Charge transfer with three strictly correlated electrons on 8 sites of a simple cubic lattice

A finite lattice model has three electrons, at most one per site. The sites are A (0,0,0), B (0,1,0), C (0,2,0), D (0,0,1), E (5,0,0), F (3,0,1), G (4,0,1), H (3,0,2). The Coulomb pair energy 120/r is rounded to w = 120, 85, 60, 54, 42, 40, 38, 36, 33, 32, 30, 29, 28, 26, 24, 24, 22 at squared distances r² = 1, 2, 4, 5, 8, 9, 10, 11, 13, 14, 16, 17, 18, 21, 25, 26, 29. For 0 ≤ x ≤ 0.6 the mean occupations are ρ = A 0.2, B 0.2 + x, C 0.6 − x, D x, E 0.6 − x, F 0.4, G 0.5, H 0.5. A plan is a mixture of configurations (lists of occupied sites) with these means, and V(x) is the least mean repulsion of any plan.

The pair energies are
    B   C   D  E  F   G   H
A 120  60 120 24 38  29  33
B     120  85 24 36  28  32
C          54 22 32  26  29
D             24 40  30  38
E                54  85  42
F                   120 120
G                        85

Lower bounds. For a potential u on the sites, let c be the least of repulsion minus summed u over the 56 configurations. Averaging over a plan gives V(x) ≥ c + Σ u_i ρ_i(x), a line of slope u_B + u_D − u_C − u_E. Each u below is optimal at the stated x, and a configuration that attains c is in brackets.
1. At x = 0, u = (7, 5, 0, 2, 23, 48, 71, 32) has c = 115 − 78 = 37 (ACG) and Σuρ = 86.9 − 16x, so V ≥ 123.9 − 16x.
2. At x = 0.6, u = (60, 58, 23, 58, 0, 66, 48, 60) has c = 122 − 143 = −21 (ACH) and Σuρ = 117.8 + 93x, so V ≥ 96.8 + 93x.
3. Lines 1 and 2 cross at x ≈ 0.25, where u = (22, 20, 14, 18, 0, 64, 48, 47) has c = 130 − 100 = 30 (ACF) and Σuρ = 89.9 + 24x, so V ≥ 119.9 + 24x.
4. Lines 2 and 3 cross at x ≈ 0.33, where u = (49, 47, 14, 45, 0, 64, 48, 47) has c = 130 − 127 = 3 (ACF) and Σuρ = 100.7 + 78x, so V ≥ 103.7 + 78x.
5. Lines 2 and 4 cross at x = 0.46, where u = (51, 49, 14, 47, 0, 66, 48, 49) has c = 130 − 131 = −1 (ACF) and Σuρ = 103.3 + 82x, so V ≥ 102.3 + 82x.

Upper bounds. At both ends, and wherever the highest line changes, a plan attains it:
x = 0: 0.4 CEF + 0.2 BGH + 0.2 CGH + 0.1 AEG + 0.1 AEH costs 0.4·108 + 0.2·145 + 0.2·140 + 0.1·138 + 0.1·99 = 123.9.
Lines 1 and 3, x = 4/40 = 0.1: 0.4 CEF + 0.3 BGH + 0.1 AEH + 0.1 AGH + 0.1 CDG costs 0.4·108 + 0.3·145 + 0.1·99 + 0.1·147 + 0.1·110 = 122.3.
Lines 3 and 4, x = 16.2/54 = 0.3: 0.4 BGH + 0.2 CDF + 0.1 AEF + 0.1 AEH + 0.1 BEF + 0.1 CDG costs 0.4·145 + 0.2·126 + 0.1·116 + 0.1·99 + 0.1·114 + 0.1·110 = 127.1.
Lines 4 and 5, x = 1.4/4 = 0.35: 0.4 BGH + 0.25 CDF + 0.1 AEF + 0.1 AEH + 0.1 BDG + 0.05 BEF costs 0.4·145 + 0.25·126 + 0.1·116 + 0.1·99 + 0.1·143 + 0.05·114 = 131.
Lines 5 and 2, x = 5.5/11 = 0.5: 0.3 BDF + 0.3 BGH + 0.1 AEH + 0.1 AGH + 0.1 BDG + 0.1 CDF costs 0.3·161 + 0.3·145 + 0.1·99 + 0.1·147 + 0.1·143 + 0.1·126 = 143.3.
x = 0.6: 0.4 BDF + 0.2 AGH + 0.2 BGH + 0.1 BDG + 0.1 BDH costs 0.4·161 + 0.2·147 + 0.2·145 + 0.1·143 + 0.1·155 = 152.6.
Mixing neighbouring plans attains it in between, so V is exact throughout. Its greatest sag below its end-to-end chord is 11.15, and relative to that the largest gap was 53% with 2 lines, 17% with 3 and 3.9% with 4.

At a kink two potentials are optimal, so their difference stops a combination of counts n from fluctuating:
x | slope | in every optimal plan
0.1 | −16 → 24 | n(DF) − n(C) − 38n(EG) = −38, and also n(CH) = 1
0.3 | 24 → 78 | n(ABD) = 1
0.35 | 78 → 82 | n(CEG) = 1
0.5 | 82 → 93 | 11n(DH) + 9n(ABC) = 20
For any bias b between 24 and 78, V(x) − bx is least at x = 0.3.